Weighted cluster bounds for the spinless t–V model on a chain with triangles, four-rings and five sites per cell at n = 2/5

Spinless fermions move on an infinite one-dimensional lattice with sites A, B, C, D and E in each cell. Each cell's bonds, with the far end's cell offset in brackets, are of four types:
  α: A–C
  β: A–D, C–D
  γ: B–D, D–E(1)
  δ: A–C(1), C–A(1)
Coordination numbers are 4 for A, C and D, and 1 for B and E.

  H = Σ_bonds [−t T_ij + V n_i n_j],

with T_ij = c†_i c_j + h.c. and n_i = c†_i c_i. Here t = 1 and V = 0.5. There are n = 2/5 fermions per site, or 2 per cell, and e is the ground-state energy per site. How well do clusters of 2 to 14 sites bound e from below?

Bounds are rounded outwards (lower ones down, upper ones up). Unless stated otherwise, gaps and percentages come from the printed numbers.

Single bonds. Sharing each site's terms equally among its bonds writes H − μ Σ n_i, with μ = −2, as a sum of two-site operators h.
  α, 1 per cell (1 = A, 2 = C): h = −T_12 + 0.5 n_1 n_2 + 0.5(n_1 + n_2). With N = 0 to 2 fermions the lowest levels are 0, −0.5 and 1.5.
  β, 2 per cell (1 = A, 2 = D): the same h as α.
  γ, 2 per cell (1 = B, 2 = D): h = −T_12 + 0.5 n_1 n_2 + 2 n_1 + 0.5 n_2. The levels are 0, 0 and 3.
  δ, 2 per cell (1 = A, 2 = C): the same h as α.
A cell has ⟨Σ n_i⟩ = 2, so e ≥ [−0.5 + 2 × (−0.5) + 2 × (0) + 2 × (−0.5) − 2 × 2]/5 = −1.3000.

Upper bounds come from trial states. Uncorrelated sites, filled at random, have energy 0.112. A Hartree–Fock state with about equal densities on equivalent sites gives e ≤ −0.5540. Matrix-product states of bond dimension 16 and 100 give e ≤ −0.5500 and −0.5520. A gap is the distance from a lower bound to −0.5540, relative to the energy 0.112 + 0.5540 = 0.6660 gained over the uncorrelated sites.

Anderson's clusters. Averaging a ground state over the lattice's symmetries keeps its energy and gives equivalent terms equal means. The equivalent sites are A ~ C and B ~ E. So if a cluster operator h has the same total coefficient, for each type of term, as one cell of H − μ Σ n_i, then 5e − 2μ = ⟨h⟩, which is at least the lowest level λ of h over all sectors of particle number. Each bound has its own best μ, and a cluster's means refer to a mixture of the lowest states of h with the right density. Several clusters (I, II, …) may share h, and then their λ add. In equal sharing, each of them counts once for every symmetric copy that it has per cell. The table gives the lower bound on e when each total is shared equally, and when the shares are optimized. Sites are named by position, so B1 is site B of cell 1.
row | sites | shape | bonds | largest sector | equal weights | optimized | gap | seconds
(a) | A0 C0 D0; B0 D0 E1; A0 C0 A1 | triangle; path; path | 1α 2β; 2γ; 1α 1δ | 3 | −1.0014 | −0.9494 | 59% | 0.1
(b) | A0 B0 D0; A0 C0 A1 | path; path | 1β 1γ; 1α 1δ | 3 | −0.9885 | −0.9641 | 62% | <0.1
(c) | A0 B0 C0 D0; A0 C0 D0 A1 | triangle, one dangling site; triangle, one dangling site | 1α 2β 1γ; 1α 2β 1δ | 6 | −0.9333 | −0.8107 | 39% | 0.1
(d) | A0 B0 C0 D0; A0 B0 D0 C1 | triangle, one dangling site; path | 1α 2β 1γ; 1β 1γ 1δ | 6 | −0.9384 | −0.9018 | 52% | 0.1
(e) | A0 B0 C0 D0 A1 | triangle, two dangling sites | 1α 2β 1γ 1δ | 10 | −0.8726 | −0.7895 | 35% | <0.1
(f) | A0 B0 C0 D0 A1 C1 | triangle, 4-ring, one dangling site | 2α 2β 1γ 2δ | 20 | −0.7485 | −0.7424 | 28% | <0.1
(g) | A0 B0 C0 D0 A1 E1 | triangle, three dangling sites | 1α 2β 2γ 1δ | 20 | −0.7630 | −0.7274 | 26% | 0.1
(h) | A0 B0 C0 D0 A1 C1 D1 | two triangles, 4-ring, one dangling site | 2α 4β 1γ 2δ | 35 | −0.7836 | −0.7286 | 26% | 0.1
(i) | A0 A1 B1 C1 D1 A2 E2 | triangle, four dangling sites | 1α 2β 2γ 2δ | 35 | −0.6580 | −0.6337 | 12% | 0.1
(j) | A0 B0 C0 D0 A1 C1 D1 E1 | two triangles, 4-ring, two dangling sites | 2α 4β 2γ 2δ | 70 | −0.6812 | −0.6654 | 17% | 0.2
(k) | A0 C0 A1 B1 C1 D1 A2 E2 | triangle, 4-ring, three dangling sites | 2α 2β 2γ 3δ | 70 | −0.6524 | −0.6161 | 9.3% | 0.2
(l) | A0 C0 D0 A1 B1 C1 D1 A2 C2 | two triangles, two 4-rings, one dangling site | 3α 4β 1γ 4δ | 126 | −0.7759 | −0.6895 | 20% | 0.3
(m) | A0 C0 A1 B1 C1 D1 A2 C2 E2 | triangle, two 4-rings, two dangling sites | 3α 2β 2γ 4δ | 126 | −0.6317 | −0.6054 | 7.7% | 0.2
(n) | A0 C0 D0 A1 B1 C1 D1 A2 C2 D2 | three triangles, two 4-rings, one dangling site | 3α 6β 1γ 4δ | 252 | −0.7901 | −0.6888 | 20% | 0.5
(o) | A0 C0 D0 A1 B1 C1 D1 A2 C2 E2 | two triangles, two 4-rings, two dangling sites | 3α 4β 2γ 4δ | 252 | −0.6804 | −0.6054 | 7.7% | 0.6
(p) | A0 C0 D0 A1 B1 C1 D1 A2 C2 D2 A3 C3 | three triangles, three 4-rings, one dangling site | 4α 6β 1γ 6δ | 924 | −0.7665 | −0.6821 | 19% | 2
(q) | A0 C0 A1 B1 C1 D1 A2 C2 D2 E2 A3 C3 | two triangles, three 4-rings, two dangling sites | 4α 4β 2γ 6δ | 924 | −0.6527 | −0.5862 | 4.8% | 2
(r) | A0 C0 D0 A1 B1 C1 D1 A2 C2 D2 E2 A3 C3 D3 | four triangles, three 4-rings, two dangling sites | 4α 8β 2γ 6δ | 3432 | −0.6629 | −0.5851 | 4.7% | 7
(s) | A0 C0 A1 B1 C1 D1 A2 B2 C2 D2 E2 A3 C3 E3 | two triangles, three 4-rings, four dangling sites | 4α 4β 4γ 6δ | 3432 | −0.6038 | −0.5833 | 4.4% | 4
With equal weights (h), (j), (l), (n), (o), (p), (q) and (r) each lose to some smaller cluster. Optimized, (q) with 12 sites beats every equal-weight row. At equal size, optimized (g) beats (f), (i) beats (h), (k) beats (j), (m) beats (l), (o) beats (n), (q) beats (p) and (s) beats (r) despite having fewer bonds.

Number the sites as listed, from 1. Row (a) has bonds α 12, β 13 23 in I, γ 12 23 in II and α 12, δ 23 in III. Its optimized weights, at μ = 0.17, round to
  h on I = −0.46 T_12 − 2(T_13 + T_23)/2 + 0.53 n_1 n_2 + (n_1 n_3 + n_2 n_3)/2 − 1.96(n_1 + n_2)/2 − 0.71 n_3.
  h on II = −2(T_12 + T_23)/2 + (n_1 n_2 + n_2 n_3)/2 − 0.34(n_1 + n_3)/2 + 0.54 n_2.
  h on III = −0.54 T_12 − 2 T_23 − 0.03 n_1 n_2 + n_2 n_3 − 0.07 n_1 + 0.9 n_2 + 0.79 n_3.
With 0, 1, 2, … fermions the lowest levels are about 0.00, −2.536, −2.537, −1.14 on I; 0.00, −1.273, −1.273, 1.20 on II; 0.00, −1.277, −1.278, 2.59 on III. The proved minima give e ≥ [−2.5369 − 1.2732 − 1.2783 + 0.17 × 2]/5 ≥ −0.9497. A separate certificate, not shown, has less rounded coefficients, and its own minima over all particle numbers give −0.9494.

Row (f) has bonds α 13 56, β 14 34, γ 24, δ 16 35. Its optimized weights, at μ = −0.45, round to
  h = −0.55 T_13 − 0.45 T_56 − 2(T_14 + T_34)/2 − 2 T_24 − 2(T_16 + T_35)/2 + 0.36 n_1 n_3 + 0.14 n_5 n_6 + (n_1 n_4 + n_3 n_4)/2 + n_2 n_4 + (n_1 n_6 + n_3 n_5)/2 + 0.9(n_5 + n_6)/2 + 0.9 n_2 + 0.45 n_4.
The levels are about 0.00, −2.31, −2.812, −2.813, −1.36, 1.21, 5.75. The proved minimum gives e ≥ [−2.8129 − 0.45 × 2]/5 ≥ −0.7426. A separate certificate with less rounded coefficients gives −0.7424.

Row (g) has bonds α 13, β 14 34, γ 24 46, δ 35. Its optimized weights, at μ = 0.18, round to
  h = −T_13 − 0.64 T_14 − 1.36 T_34 − 2(T_24 + T_46)/2 − 2 T_35 + 0.5 n_1 n_3 + 0.35 n_1 n_4 + 0.65 n_3 n_4 + (n_2 n_4 + n_4 n_6)/2 + n_3 n_5 − 0.54 n_1 − 0.09 n_3 + 0.27 n_5 − 0.36(n_2 + n_6)/2 − 0.18 n_4.
The levels are about 0.00, −3.03, −3.999, −3.993, −3.992, −1.75, 2.60. The proved minimum gives e ≥ [−3.9992 + 0.18 × 2]/5 ≥ −0.7279. A separate certificate with less rounded coefficients gives −0.7274.

Row (m) has bonds α 12 35 78, β 36 56, γ 46 69, δ 15 23 38 57. In its certificate, at μ = 0.2, h is the sum over rows of the coefficient times the average of the operators.
operators | equal share | mean at equal shares (uncertified) | optimized coefficient, rounded
T_ij on α bonds, total −1:
  T_12, T_78 | 2/3 | 0.51 | −0.39
  T_35 | 1/3 | 0.02 | −0.61
n_i n_j on α bonds, total 0.5:
  n_1 n_2, n_7 n_8 | 2/3 | 0.23 | 0
  n_3 n_5 | 1/3 | 0.16 | 0.5
n_i on A and C, total −0.4:
  n_1, n_2, n_7, n_8 | 2/3 | 0.56 | 0.33
  n_3, n_5 | 1/3 | 0.41 | −0.73
The terms that leave no choice add −2(T_36 + T_56)/2 − 2(T_46 + T_69)/2 − 2(T_15 + T_23 + T_38 + T_57)/4 + (n_3 n_6 + n_5 n_6)/2 + (n_4 n_6 + n_6 n_9)/2 + (n_1 n_5 + n_2 n_3 + n_3 n_8 + n_5 n_7)/4 − 0.4(n_4 + n_9)/2 − 0.2 n_6.
The levels are about 0.00, −2.53, −3.22, −3.427, −3.431, −3.427, −3.03, −2.50, −0.76, 2.50. The proved minimum gives e ≥ [−3.4310 + 0.2 × 2]/5 = −0.6062. A separate certificate with less rounded coefficients gives −0.6054. Equal weights let ⟨T_12⟩ exceed ⟨T_35⟩ by 0.49, and the optimum brings both to about 0.25.

Reweighting (m) gains 0.0263, or 34% of its gap at equal weights. By the unrounded bounds of separate runs, reweighting only T_ij gives 77% of that gain, only n_i gives 25% and only n_i n_j gives 5%. Reweighting all but T_ij gives 65%, all but n_i gives 90% and all but n_i n_j gives 97%.

The gap 0.0514 of (m) splits among the terms of H by the difference of their uncertified means:
term | coefficient per site | mean in the bound | in the best trial state | part of the gap
T_ij on α bonds | −0.2 | 0.254 | 0.348 | −0.019
T_ij on β bonds | −0.4 | 0.371 | 0.346 | 0.010
T_ij on γ bonds | −0.4 | 0.590 | 0.601 | −0.004
T_ij on δ bonds | −0.4 | 0.624 | 0.458 | 0.066
n_i n_j on α bonds | 0.1 | 0.184 | 0.131 | −0.005
n_i n_j on β bonds | 0.2 | 0.153 | 0.140 | −0.003
n_i n_j on γ bonds | 0.2 | 0.047 | 0.074 | 0.005
n_i n_j on δ bonds | 0.2 | 0.105 | 0.109 | 0.001

Result: −0.5833 ≤ e ≤ −0.5540, a gap of 4.4%. The lower bound comes from row (s), by a separate certificate that is not shown.